An organic radical with 13 nuclei, in a field

An electron spin 1/2 has H = 400 Sᶻ + Σ A S·I (model values, MHz) with 2 × ¹⁹F (I = 1/2, A = 30), 4 × ¹⁹F (I = 1/2, A = 8), 4 × ¹³C (I = 1/2, A = −5) and 3 × ¹H (I = 1/2, A = −24). Bound the lowest energy E at M = Sᶻ + Σ Iᶻ = −3, 0 and 2.

Bounds are rounded outwards (lower ones down, upper ones up), and the pieces' minima and the coefficients in Hψ/ψ are rounded down. Gains and percentages come from the printed bounds.

A star of bonds has no sign problem, so by Perron–Frobenius each group's total spin K is maximal in the lowest state, K = (1, 2, 2, 3/2). Give each a piece A S·K + βSᶻ − μm, with m = Sᶻ + Kᶻ. These sum to H − μM if Σβ = 400 + 3μ, and then E ≥ μM + the sum of their minima. Their lower Breit–Rabi levels are −A/4 − μm − ½√(A²(K+½)² + 2Aβm + β²), or AK/2 ± β/2 − μm in the stretched states m = ±(K+½). With μ = 0, β = (294, 106, 0, 0) gives E ≥ −163.450 − 61.540 − 5.000 − 18.000 = −247.99 at every M.

Barta's bound is E ≥ min Hψ/ψ for any ψ > 0, with the off-diagonal elements made negative. View a group as 2K qubits with n up, and take ψ = Π zⁿ. To the diagonal energy, flip-flops add −Σ|A|z(2K − n)/2 with the electron up, and −Σ|A|n/(2z) with it down.

M = −3. The basis state Sᶻ = −1/2, Kᶻ = (1, 0, −2, −3/2) gives E ≤ −(400 + 30×1 + 5×2 + 24×3/2)/2 = −238. With μ = −4 the minima are:
  A = 30, β = 275, at m = 1/2: −7.5 + 2 − ½√(45² + 8250 + 275²) ≥ −152.044
  A = 8, β = 136, at m = −1/2: −2 − 2 − ½√(20² − 1088 + 136²) ≥ −70.724
  A = −5, β = −10, at m = −5/2 (stretched): −5 + 5 − 10 ≥ −10.000
  A = −24, β = −13, at m = −2 (stretched): −18 + 6.5 − 8 ≥ −19.500
So E ≥ −152.044 − 70.724 − 10.000 − 19.500 + 12 = −240.268. With z = (9.75, 6.89, 0.353, 0.865), Hψ/ψ is at least:
  electron up, Σn = 3: −237.41 + 161.25n₁ + 31.56n₂ − 1.618n₃ − 1.62n₄, least at (0, 0, 0, 3): −242.27
  electron down, Σn = 4: −200 − 16.539n₁ − 4.581n₂ − 4.583n₃ − 1.873n₄, least at (2, 0, 2, 0): −242.244
So E ≥ −242.27 by Barta. Diagonalizing 49 states certifies [−239.24984, −239.24983], with ⟨Kᶻ⟩ ≈ (0.99, 0.0001, −2.00, −1.50).

M = 0. The basis state Sᶻ = −1/2, Kᶻ = (1, 2, −1, −3/2) gives E ≤ −(400 + 30×1 + 8×2 + 5×1 + 24×3/2)/2 = −243.5. With μ = 2.1 the minima are:
  A = 30, β = 252, at m = 1/2: −7.5 − 1.05 − ½√(45² + 7560 + 252²) ≥ −143.725
  A = 8, β = 90, at m = 3/2: −2 − 3.15 − ½√(20² + 2160 + 90²) ≥ −56.774
  A = −5, β = 54.3, at m = −3/2: 1.25 + 3.15 − ½√(12.5² + 814.5 + 54.3²) ≥ −26.902
  A = −24, β = 10, at m = −2 (stretched): −18 − 5 + 4.2 ≥ −18.800
So E ≥ −143.725 − 56.774 − 26.902 − 18.800 = −246.201. With z = (8.37, 8.37, 8.37, 1.22), Hψ/ψ is at least:
  electron up, Σn = 6: −312.64 + 140.55n₁ + 37.48n₂ + 18.425n₃ + 2.64n₄, least at (0, 0, 3, 3): −249.445
  electron down, Σn = 7: −200 − 16.793n₁ − 4.478n₂ + 2.201n₃ + 2.163n₄, least at (2, 4, 0, 1): −249.335
So E ≥ −249.445 by Barta. Diagonalizing 92 states certifies [−244.68837, −244.68836], with ⟨Kᶻ⟩ ≈ (1.00, 2.00, −1.00, −1.50).

M = 2. The basis state Sᶻ = −1/2, Kᶻ = (1, 2, 1, −3/2) gives E ≤ −(400 + 30×1 + 8×2 − 5×1 + 24×3/2)/2 = −238.5. With μ = 2.5 the minima are:
  A = 30, β = 236.5, at m = 1/2: −7.5 − 1.25 − ½√(45² + 7095 + 236.5²) ≥ −136.277
  A = 8, β = 83, at m = 3/2: −2 − 3.75 − ½√(20² + 1992 + 83²) ≥ −53.919
  A = −5, β = 76, at m = 1/2: 1.25 − 1.25 − ½√(12.5² − 380 + 76²) ≥ −37.257
  A = −24, β = 12, at m = −2 (stretched): −18 − 6 + 5 ≥ −19.000
So E ≥ −136.277 − 53.919 − 37.257 − 19.000 + 5 = −241.453. With z = (8.86, 11.3, 20.7, 1.25), Hψ/ψ is at least:
  electron up, Σn = 8: −498.6 + 147.9n₁ + 49.2n₂ + 49.25n₃ + 3n₄, least at (0, 4, 1, 3): −243.55
  electron down, Σn = 9: −200 − 16.694n₁ − 4.354n₂ + 2.379n₃ + 2.4n₄, least at (2, 4, 3, 0): −243.667
So E ≥ −243.667 by Barta. Diagonalizing 70 states certifies [−239.74176, −239.74175], with ⟨Kᶻ⟩ ≈ (1.00, 2.00, 1.00, −1.50).

Each bound's distance from the upper end of E's enclosure, relative to that end's gain below the basis state. The last two bounds optimize a log ψ that is quadratic in the n's:
M | gain | pieces | Barta | quadratic, lower | quadratic, upper
−3 | 1.24983 | 81% | 242% | −239.44 (15%) | −239.24951 (0.026%)
0 | 1.18836 | 127% | 400% | −244.87 (15%) | −244.68825 (<0.01%)
2 | 1.24175 | 138% | 316% | −239.93 (15%) | −239.74154 (0.017%)